A moment hierarchy for spins 3/2 on a gyroelongated pentagonal cupola

All 25 sites have spin s = 3/2. H = Σ J Sᵢ·Sⱼ over 55 bonds:
J = 1 on the path 1–2–…–20, the path 21–22–…–25, 1–10, 1–11, 1–12, 1–21, 2–12, 2–13, 2–21, 3–13, 3–14, 3–22, 4–14, 4–15, 4–22, 5–15, 5–16, 5–23, 6–16, 6–17, 6–23, 7–17, 7–18, 7–24, 8–18, 8–19, 8–24, 9–19, 9–20, 9–25, 10–20, 10–25, 11–20, 21–25
It has 1.1×10¹⁵ states and 10 site symmetries. Enclose its ground-state energy E₀.

Bounds are rounded outwards (lower ones down, upper ones up). Gaps and percentages come from the printed bounds.

Luttinger–Tisza. As a matrix, J + diag(μ) ⪰ 0 for μ = 2.44 on {1…10}, 1.85 on {11,13,15,17,19}, 2.46 on {12,14,16,18,20} and 2.9 on {21…25}. Then H + ½Σ μSᵢ² is a sum of squares, and E₀ ≥ −½Σ μ s(s+1) = −½(10×2.44×3.75 + 5×1.85×3.75 + 5×2.46×3.75 + 5×2.9×3.75) ≥ −113.344. With s² instead, unentangled states have ⟨H⟩ ≥ −68.007.

Or split H into solvable pieces and their symmetry images, and add up the minima. S(A) sums the spins on the sites A:
  0.5 S(1,2,21)² ≥ 0.5×(1/2)×(3/2) = 0.375; likewise S(3,4,22)², S(5,6,23)², S(7,8,24)² and S(9,10,25)²
  0.5 S(1,11,12)² ≥ 0.5×(1/2)×(3/2) = 0.375 [10 images]
  0.5 S₂₁·S(22,25) ≥ −0.5×(3/2)×(3 + 1) = −3; likewise S₂₂·S(21,23), S₂₃·S(22,24), S₂₄·S(23,25) and S₂₅·S(21,24)
  S₁·S₁₀ ≥ −(3/2)×(3/2 + 1) = −3.75; likewise S₂·S₃, S₄·S₅, S₆·S₇ and S₈·S₉
Pairs in several pieces get their full J: 2×0.5 = 1 on 21–22 (and pairs equivalent by symmetry). Subtract the squares' s(s+1) terms, 22.5×3.75 = 84.375. So E₀ ≥ 5×0.375 + 10×0.375 − 5×3 − 5×3.75 − 84.375 = −112.5. Luttinger–Tisza's optimum would make 0.5 S(1,11,12)² ≈ 0.12, below its minimum.

Matrix-product states of spin 1/2 keeping 10, 30, 100 and 300 multiplets (110 s) certify E₀ ≤ −74.645, −79.205, −81.334 and −82.038. From below, minimize ⟨H⟩ over moments that obey ⟨O†O⟩ ≥ 0 for O in a growing span of operators, and two commutator conditions that any ground state meets. Quadratics are Sᵢ·Sⱼ, Sᵢ×Sⱼ and the symmetric traceless tensors SᵢᵃSⱼᵇ (also with i = j). Gaps are relative to the best trial energy, −82.038:
  the identity and the 25 spins, which is Luttinger–Tisza with the best μ (37 moments, <0.1 s): E₀ ≥ −112.959, gap 38%
  + quadratics on the 55 bonds (631 moments, 0.5 s): E₀ ≥ −87.772, gap 7.0%
  + ⟨[H, Sᵢ·Sⱼ×Sₖ]⟩ = 0 on connected sites, where it needs no new moments (631 moments, 0.4 s): no gain at this precision
  + ⟨[O†, [H, O]]⟩ ≥ 0 on bonds (637 moments, 0.9 s): no gain at this precision
So −3.5109 ≤ E₀/25 ≤ −3.2815. Entanglement gains at least −68.007 + 82.038 = 14.031, and the enclosure's width, 5.734, is 41% of that.

The quadratics gain 25.187 in reaching −87.772. That bound falls to −92.425 (18% of the gain lost) without Sᵢ·Sⱼ, falls to −111.382 (94% of the gain lost) without Sᵢ×Sⱼ and barely changes without the tensors.

Uncertified mean ⟨Sᵢ·Sⱼ⟩ in the last relaxation (trial state in brackets), for 80 of the 300 pairs:
  distance 1: −0.61 (−0.001) on 5 pairs like 1–2, −2.53 (−2.55) on 5 pairs like 1–10, −0.75 (−0.62) on 10 pairs like 1–11, −1.36 (−1.47) on 10 pairs like 1–12, −1.80 (−1.87) on 10 pairs like 1–21, −2.18 (−1.94) on 10 pairs like 11–12, −2.24 (−2.05) on 5 pairs like 21–22
  distance 2: −0.29 (−0.55) on 10 pairs like 1–3
  distance 3: 0.07 (0.10) on 5 pairs like 1–4
  distance 4: −0.54 (−0.15) on 10 pairs like 1–5
The pieces' gap of 37% arises as the trial state's unrounded correlations give 0.5 S(1,2,21)² ≈ 1.9 against 0.375, 0.5 S(1,11,12)² ≈ 1.6 against 0.375, 0.5 S₂₁·S(22,25) ≈ −2.05 against −3 and S₁·S₁₀ ≈ −2.5 against −3.75.

With ⟨H⟩ at most the trial energy, quadratics and commutators certify that in any ground state ⟨Sᵢ·Sⱼ⟩, averaged over the 5 pairs like 1–2, is in [−2.88, 2.06], which leaves its sign open. Likewise S(S+1) ≤ 106.8, so the total spin is at most 19/2.